Cutting the cation of octazethrene into fragments: lower bounds in the Hubbard model

The neutral parent is C₃₂H₁₈, with the SMILES c1cc2cccc3c4cc5cc6cc7cccc8cccc(c6cc5cc4cc(c1)c23)c87. Its 32 carbons, numbered in that order, have one π orbital each, and the 39 bonds are 1–2–…–30, 1–30, 3–31, 7–31, 8–27, 10–25, 12–23, 14–32, 18–32, 22–32 and 29–31. The Hamiltonian is H = −t Σ hᵢⱼ + U Σ nᵢ↑nᵢ↓, where hᵢⱼ = Σσ (c†ᵢσ cⱼσ + h.c.) hops along a bond. Here t = 1 and U = 8, so energies are in units of t.

We bound E₀, the lowest energy of this finite lattice model with 31 π electrons, using interacting pieces of at most six atoms.

Bounds are rounded outwards (lower ones down, upper ones up). Gaps and percentages come from the printed numbers.

From above, the best determinant found gives −10.518 and a matrix-product state of bond dimension 300 gives E₀ ≤ −13.976, with a hopping energy of −24.4. For a lower bound, put xᵢ = nᵢ − 1 and qᵢ = xᵢ²/2. Since Σxᵢ = −1, the on-site terms equal 8Σqᵢ − 4, and any multiple μ(Σxᵢ + 1) can be subtracted. If H is cut into pieces, E₀ is at least the sum of their lowest eigenvalues, each taken over all electron numbers N and spins S (Anderson's bound).

Start with the hexagons. Each term is shared equally among those of the eight pieces that contain it. Here μ = −2.4, which leaves a constant of −1.6. Like pieces share a row.

piece | how many | N, S | energy ≥
−(h₁₂ + h₁,₃₀ + h₂₃ + h₂₉,₃₀) − 0.5(h₃,₃₁ + h₂₉,₃₁) + 8(q₁ + q₂ + q₃₀) + 4(q₃ + q₂₉) + (8/3)q₃₁ + 2.4(x₁ + x₂ + x₃₀) + 1.2(x₃ + x₂₉) + 0.8x₃₁ | 4 | 6, 0 | −2.031
−(h₇₈ + h₂₇,₂₈ + h₂₈,₂₉) − 0.5(h₇,₃₁ + h₈,₂₇ + h₂₉,₃₁) + 4(q₇ + q₈ + q₂₇ + q₂₉) + 8q₂₈ + (8/3)q₃₁ + 1.2(x₇ + x₈ + x₂₇ + x₂₉) + 2.4x₂₈ + 0.8x₃₁ | 2 | 5, 1/2 | −2.203
−(h₈₉ + h₉,₁₀ + h₂₅,₂₆ + h₂₆,₂₇) − 0.5(h₈,₂₇ + h₁₀,₂₅) + 4(q₈ + q₁₀ + q₂₅ + q₂₇) + 8(q₉ + q₂₆) + 1.2(x₈ + x₁₀ + x₂₅ + x₂₇) + 2.4(x₉ + x₂₆) | 2 | 5, 1/2 | −2.232

So E₀ ≥ −1.6 − 4×2.031 − 2×2.203 − 2×2.232 = −18.594. The pieces' ground states disagree: ⟨q₃₁⟩ is 0.055 in {1, 2, 3, 29, 30, 31} but 0.149 in {7, 8, 27, 28, 29, 31} (the symmetry-averaged trial state has 0.064). Moving a little of a term to the piece where it contributes the higher energy raises the sum.

The next table tunes the shares, then adds a free-electron piece that spans the whole graph (its minimum is −Σ|one-electron levels|), and then lets overlapping pieces trade terms Sᵢ·Sⱼ, xᵢxⱼ and longer hops that cancel in the sum. Each entry has its own tuned μ.

pieces | how many | atoms in each | equal | tuned | free piece | trades | gap/hopping energy | seconds
bonds | 39 | 2 | −37.80 | −37.64 | −33.14 | −33.14 | 79% | 4.9
stars (an atom and its neighbours) | 32 | 3–4 | −21.94 | −18.85 | −18.85 | −18.58 | 19% | 12
connected triples | 60 | 3 | −24.76 | −22.45 | −22.45 | −22.41 | 35% | 22
hexagons | 8 | 6 | −18.57 | −18.47 | −18.47 | −18.46 | 18% | 27
connected sets of four | 106 | 4 | −23.93 | −18.38 | −18.38 | −17.90 | 16% | 160
bonds with all their neighbours | 39 | 4–6 | −20.86 | −17.37 | −17.37 | −16.98 | 12% | 120

For the bonds with all their neighbours, the three steps remove 51%, 0% and 6% of the equal shares' gap. The connected sets of four end above the hexagons, although the latter have up to six atoms.

Here is a whole certificate on the hexagons, with the shares from the column “tuned” rounded. Here μ = −2.4, which leaves a constant of −1.6. Copies are images under the twofold symmetry of H. A piece's slack is its mean in the symmetry-averaged trial state less its bound.

piece | copies | N, S | energy ≥ | slack
−(h₁₂ + h₁,₃₀ + h₂₃ + h₂₉,₃₀) − 0.5h₃,₃₁ − 0.6h₂₉,₃₁ + 8(q₁ + q₂ + q₃₀) + 4q₃ + 4.1q₂₉ + 3q₃₁ + 2.4(x₁ + x₂ + x₃₀) + 1.3x₃ + 1.4x₂₉ + x₃₁ | 2 | 5, 1/2 | −2.099 | 0.446
−(h₃₄ + h₄₅ + h₅₆ + h₆₇) − 0.5h₃,₃₁ − 0.4h₇,₃₁ + 4q₃ + 8(q₄ + q₅ + q₆) + 3.2q₇ + 2.4q₃₁ + 1.1x₃ + 2.4(x₄ + x₅ + x₆) + 1.2x₇ + 0.7x₃₁ | 2 | 6, 0 | −2.036 | 0.390
−(h₇₈ + h₂₇,₂₈ + h₂₈,₂₉) − 0.6(h₇,₃₁ + h₈,₂₇) − 0.4h₂₉,₃₁ + 4.8q₇ + 4.4q₈ + 3.9(q₂₇ + q₂₉) + 8q₂₈ + 2.6q₃₁ + 1.2x₇ + 1.4x₈ + 1.3x₂₇ + 2.4x₂₈ + x₂₉ + 0.7x₃₁ | 2 | 5, 1/2 | −2.169 | 0.849
−(h₈₉ + h₉,₁₀ + h₂₅,₂₆ + h₂₆,₂₇) − 0.4h₈,₂₇ − 0.5h₁₀,₂₅ + 3.6q₈ + 8(q₉ + q₂₆) + 4(q₁₀ + q₂₅) + 4.1q₂₇ + x₈ + 2.4(x₉ + x₂₆) + 1.2(x₁₀ + x₂₅) + 1.1x₂₇ | 2 | 6, 0 | −2.175 | 0.606

So E₀ ≥ −1.6 − 2×2.099 − 2×2.036 − 2×2.169 − 2×2.175 = −18.558. The slacks of all copies add up to 4.582, which is this certificate's gap, and 37% of that lies in the piece on {7, 8, 27, 28, 29, 31} and its image. The best entry in the table of all the cuts gives −16.98 ≤ E₀ ≤ −13.976.